Weighted clusters for the spin-1/2 ring-exchange model on an eight-coordinated tetragonal net, J = (1, 0.6), K = 0.3

Spins 1/2 sit on an infinite eight-coordinated tetragonal net. Its 3D cell has four sites (A1 to A4), and A2(0,0,−2) is A2 shifted by (0,0,−2) cells. Each cell's 16 bonds form two symmetry classes:
class 1, J₁ = 1: A1–A2, A1–A2(0,0,−2), A1–A4(−1,0,1), A1–A4(−1,0,−1), A2–A3(−1,0,1), A2–A3(−1,0,−1), A3–A4, A3–A4(0,0,2) (making one-dimensional strands)
class 2, J₂ = 0.6: A1–A2(0,1,0), A1–A2(0,1,−1), A1–A4, A1–A4(0,0,−1), A2–A3, A2–A3(0,0,−1), A3–A4(0,−1,0), A3–A4(0,−1,1) (making one-dimensional strands)
H = Σ J Sᵢ·Sⱼ + K Σ R counts each bond once, with K = 0.3 and ħ = 1. Each cell has a term R on the rings A1–A2(0,0,−2)–A3(−1,0,−1)–A2, A1–A2–A1(0,0,2)–A4(−1,0,1), A1–A4(−1,0,−1)–A3(−1,0,−1)–A4(−1,0,1) and A2–A3(−1,0,−1)–A4(−1,0,1)–A3(−1,0,1). It is the cyclic permutation of the four spins plus its inverse. Bound the ground-state energy per site, e.

Bounds are rounded outwards (lower ones down, upper ones up). Gaps and percentages come from the printed numbers.

Let c₁, c₂ be the means of ⟨S·S⟩ over each class and r that of ⟨R⟩ over the rings. Then e = 2c₁ + 1.2 c₂ + 0.3 r. One bond has S·S = −3/4, 1/4 at total spin 0, 1, with levels −0.75, 0.25 in class 1; −0.45, 0.15 in class 2. R lies between −2 and 2. Term by term, e ≥ −2 × 0.75 − 2 × 0.45 − 0.6 = −3.0000.

Any state bounds e from above. These repeat a unit along the given cell vectors, perhaps with commuting or disjoint gates on top, so that interval arithmetic can evaluate them on the infinite lattice.
optimized unit | repeated by | e ≤
four unentangled spins | (1,0,0) (0,1,0) (0,0,1) | −0.8 + 10⁻⁶
one 12-site cluster | (1,0,1) (1,0,−2) (0,1,2) | −0.8886
one 12-site cluster joined by three 4-site gates | (1,0,0) (0,1,2) (0,1,−1) | −0.9159

For Anderson's cluster bound, spread one cell's total couplings, 8 for c₁, 4.8 for c₂ and 1.2 for r, over the matching terms in a cluster, to make an operator W. Averaged over its symmetry copies, ⟨W⟩ = 4e in the ground state, so e ≥ λ/4 for its lowest eigenvalue λ. The weights can be tuned, and other terms added with weights that cancel over equivalent places, since neither changes that average. These are five of 38 clusters tried with tuned weights, each the best trade-off of bound and simplicity in its size range, except IV, picked as a weaker contrast:
I, a class-1 bond with six of its 14 neighbours: A1, A2, A3(−1,0,−1), A4(−1,0,1), A1(0,0,2), A2(0,0,−2), A4, A3(0,0,−1)
II, a class-1 square with six of its 22 neighbours: A1, A2, A3(−1,0,1), A4(−1,0,1), A1(0,0,2), A3(−1,0,−1), A3, A1(0,−1,0), A1(−1,0,1), A3(−1,1,1)
III, a class-1 bond with ten of its 14 neighbours: A1, A2, A3(−1,0,−1), A4(−1,0,1), A1(0,0,2), A2(0,0,−2), A3(−1,0,1), A4(−1,0,−1), A4, A3(0,0,−1), A1(0,−1,0), A2(0,1,0)
IV, a class-1 square with eight of its 22 neighbours and one further site: A1, A2, A1(0,0,2), A4(−1,0,1), A4, A2(0,1,0), A4(0,0,1), A2(0,1,1), A1(0,0,1), A3, A3(0,0,−1), A3(−1,1,0), A3(−1,1,1)
V, a class-1 square with ten of its 22 neighbours and two further sites: A1, A2, A1(0,0,2), A4(−1,0,1), A4, A2(0,1,0), A4(0,0,1), A2(0,1,1), A1(0,0,1), A3(0,1,0), A3(−1,0,1), A3(−1,0,−1), A3, A3(0,0,−1), A3(−1,1,0), A3(−1,1,1)

The table has certified lower bounds on e, with the number of free weights in brackets. The gap is from a row's best bound to the best trial state's energy, relative to 0.9909, that state's depth below the infinite-temperature energy 0.075.
cluster | sites | bonds by class | equal weights | tuned weights | added pair terms | added four-site terms | gap | seconds
I | 8 | 8+2 | −1.5793 | −1.3456 (4) | none free | −1.3202 (10) | 41% | 0.1
II | 10 | 8+4 | −1.2056 | −1.2056 (1) | −1.1355 (3) | −1.1355 (8) | 22% | 0.2
III | 12 | 12+4 | −1.2216 | −1.1206 (8) | −1.1202 (20) | not run | 21% | 0.5
IV | 13 | 8+12 | −1.6567 | −1.3204 (3) | −1.3019 (8) | not run | 39% | 0.8
V | 16 | 12+16 | −1.5214 | −1.1904 (6) | −1.1002 (19) | not run | 19% | 29
On V, tuned weights close 55% of the gap from −1.5214 and added pair terms 15%. The 12 sites of III beat the 13 of IV by 0.1817.

Number the sites of III from 1 to 12. Each row's terms share its weight evenly.
for | terms | equal weight | mean in a ground state of that W | tuned weight
c₁ | 1–2 | 2/3 | −0.149 | 1.96
c₁ | 1–4, 2–3 | 4/3 | −0.161 | 2.05
c₁ | 1–6, 2–5 | 4/3 | −0.254 | 1.87
c₁ | 1–8, 2–7 | 4/3 | −0.243 | 1.81
c₁ | 3–4 | 2/3 | −0.207 | 0.08
c₁ | 3–6, 4–5 | 4/3 | −0.448 | 0.15
c₁ | 3–8, 4–7 | 4/3 | −0.437 | 0.08
c₂ | 1–9, 2–10 | 2.4 | −0.421 | 2.4
c₂ | 1–12, 2–11 | 2.4 | −0.421 | 2.4
r | 1–2–5–4, 1–6–3–2 | 0.6 | −0.423 | 0.69
r | 1–8–3–4, 2–3–4–7 | 0.6 | −0.533 | 0.51
Equal weights let c₁ be −0.448 on 3–6 but −0.149 on the equivalent 1–2. Tuning gives these two terms the weights 0.075 and 2.0, and both means become −0.284 in a mixture of the tuned W's lowest states. For total Sᶻ = 0, 1, 2, 3, 4, W's lowest levels are −4.4822, −4.4822, −4.4272, −4.2924, −3.9672, and no other sector goes below the least of them. With these rounded weights, interval Cholesky factorization proves W ≥ −4.4823, so e ≥ −1.1206.

The best lower bound is the table's entry for V with added pair terms, whose certificate isn't printed. So −1.1002 ≤ e ≤ −0.9159, which is 0.1159 to 0.3002 below the unentangled state's −0.8.
uncertified mean | optimum of cluster V | best trial state | difference × coefficient in e
c₁ | −0.2648 | −0.2943 | −0.0590
c₂ | −0.3337 | −0.2251 | 0.1303
r | −0.5669 | −0.1905 | 0.1129
The last column adds up to 0.1842, which differs from cluster V's gap of 0.1843 owing to rounding.

Retuning cluster III, without added terms, at other values of K gives these bounds, beside its uncertified means:
K | e ≥ | c₁ | c₂ | r
−0.3 | −1.1913 | −0.33 | −0.27 | 0.70
−0.1 | −1.0889 | −0.33 | −0.33 | 0.31
0.1 | −1.0680 | −0.31 | −0.36 | −0.09
0.5 | −1.2730 | −0.20 | −0.24 | −1.16
0.7 | −1.5362 | −0.17 | −0.18 | −1.40
1.1 | −2.1209 | −0.16 | −0.12 | −1.50
Used as a trial state at another K, the original ground state has energy e + (r)(K − 0.3), which can't be below that row's bound. Since e ≤ −0.9159, K = 1.1 gives r ≥ (−2.1209 + 0.9159)/0.8 ≥ −1.507 and K = −0.1 gives r ≤ (−1.0889 + 0.9159)/(−0.4) ≤ 0.433.